42 bosons on Haldane's sphere at 2l = 12 with gate-screened repulsion

N = 42 bosons share the 13 orbitals of one Landau level on a sphere, a finite shell with l = 6. That is the value 2l = (1/3) N − 2 of the Read–Rezayi ν = 3 state. With n_m the number of pairs of angular momentum 2l − m (m even), and Haldane's pseudopotentials V_m as coefficients,
H = 0.5624 n₀ + 0.0824 n₂ + 0.0396 n₄ + 0.0263 n₆ + 0.0206 n₈ + 0.0179 n₁₀ + 0.0169 n₁₂.
These are the rounded values for 1/r − 1/√(r² + 4) (in units of e²/εℓ) in the n = 0 Landau level, with r the chord in magnetic lengths ℓ and radius √6. There is no neutralizing background. Bound the ground-state energy E.

Bounds are rounded outwards (lower ones down, upper ones up), and the certificate's constant down. Gaps come from the printed numbers.

The 7 numbers n_m ≥ 0 sum to 861. Spread evenly over the pair states they give 161.77, the mean energy of all 3.4×10¹¹ states. The occupations 7 0 0 0 0 22 0 0 0 0 0 13 0 of the L_z orbitals give E ≤ 118.72. An unrestricted condensate (90 ms) gives E ≤ 119.81. Gaps to the best upper bound are given as shares of the 43.05 gained below that mean.

Minimizing ⟨H⟩ over mean n_m, under conditions that every state obeys, bounds E from below. The rank-k density multipole has the square G_k = 42 + 2 Σ R_k(m) n_m ≥ 0, where the 6j symbol in R_k(m) = 13(−1)^m{6 6 12−m; 6 6 k} makes it a polynomial in x = (12 − m)(13 − m)/84 − 1: R₁ = x, R₂ = (84 x² + x − 28)/55.
With G₁ alone, the minimum 43.74 has n₂ ≈ 225.47 and n₄ ≈ 635.53, where R₁ ≈ 0.310, −0.143 and G₁ = 0. Dually, with rounded multipliers, every V_m ≥ 0.0531 + 0.0946 R₁, and Σ R_k n_m ≥ −21, so E ≥ 861·0.0531 − 21·0.0946 ≥ 43.73.
With G₁ and G₂ alone, the minimum 56.17 has n₂ ≈ 628.79, n₄ = 735/38 and n₁₂ ≈ 212.86, where R₂ ≈ −0.357, −0.481, 1.000 and G₁ = G₂ = 0. Dually, again with rounded multipliers, every V_m ≥ 0.0681 + 0.0853 R₁ + 0.0341 R₂, so E ≥ 861·0.0681 − 21·0.1194 ≥ 56.12.
With G₁, …, G₃ alone, the minimum 103.34 has n₀ ≈ 113.13, n₂ ≈ 376.34, n₆ ≈ 185.62 and n₈ ≈ 185.91, where R₃ ≈ 0.393, −0.429, 0.455, 0.062 and G₁ = G₂ = G₃ = 0.
With G₁, …, G₄ alone, the minimum 106.19 has n₀ ≈ 120.63, n₂ ≈ 349.42, n₆ ≈ 302.00, n₈ ≈ 31.13 and n₁₂ ≈ 57.83, where R₄ ≈ 0.208, −0.034, −0.267, −0.367, 1.000 and G₁ = G₂ = G₃ = G₄ = 0.
Each row gives the bound, and the multipole that its minimum violates most, both from unrounded n_m.
conditions | E ≥ | gap | worst multipole | time
G_k, k ≤ 1 | 43.74 | 174% | G₂ = −730 | <1 ms
G_k, k ≤ 2 | 56.17 | 145% | G₃ = −915 | <1 ms
G_k, k ≤ 3 | 103.34 | 36% | G₄ = −172 | <1 ms
G_k, k ≤ 4 | 106.19 | 29% | all ≥ 0 | 1 ms
Onsager's choice, subtracting the potential's own multipole expansion, gives 99.44 (gap 45%).

A rounded certificate for the full linear program subtracts
0.1298 G₁ + 0.115 G₂ + 0.0628 G₃ + 0.0165 G₄
from H, leaving the constant −13.61220 and pair energies ≥ 0.13910. So E ≥ 861·0.13910 − 13.61220 ≥ 106.15. The best trial state's excess of 12.57 over that sits, by unrounded values, in G₁ (29%), G₂ (28%), G₃ (19%), n₄ (14%) and G₄ (9%), with the other 1% in smaller terms. The unrounded certificate, which isn't printed, proves the stronger 106.19.

In all, 106.19 ≤ E ≤ 118.72, with the lower bound from the unrounded certificate.

The mean n_m at each optimum, and the structure factor from all the unrounded n_m (uncertified):
m | x | spread evenly | linear program | best trial
0 | 0.86 | 236.54 | 120.63 | 148.71
2 | 0.31 | 198.69 | 349.42 | 278.61
4 | −0.14 | 160.85 | 0 | 135.98
6 | −0.50 | 123.00 | 302.00 | 132.67
8 | −0.76 | 85.15 | 31.13 | 109.11
10 | −0.93 | 47.31 | 0 | 55.92
12 | −1.00 | 9.46 | 57.83 | 0
G_k/42 for k = 1, …, 12, linear program: 0, 0, 0, 0, 2.51, 15.66, 1.70, 1.59, 0.76, 9.70, 1.92, 4.55.
Best trial: 0.66, 0.74, 0.92, 1.67, 5.85, 5.09, 5.33, 3.55, 4.04, 3.36, 5.00, 3.99.

Adding ⟨H⟩ ≤ 118.72 and extremizing each quantity proves that every ground state has 120.62 ≤ ⟨n₀⟩ ≤ 155.30, 165.02 ≤ ⟨n₂⟩ ≤ 366.27, ⟨G₅⟩ ≤ 420.44 and G₁ ≤ 96.6. As L(L + 1) = 42 G₁, its angular momentum is L ≤ 63, out of a possible 252.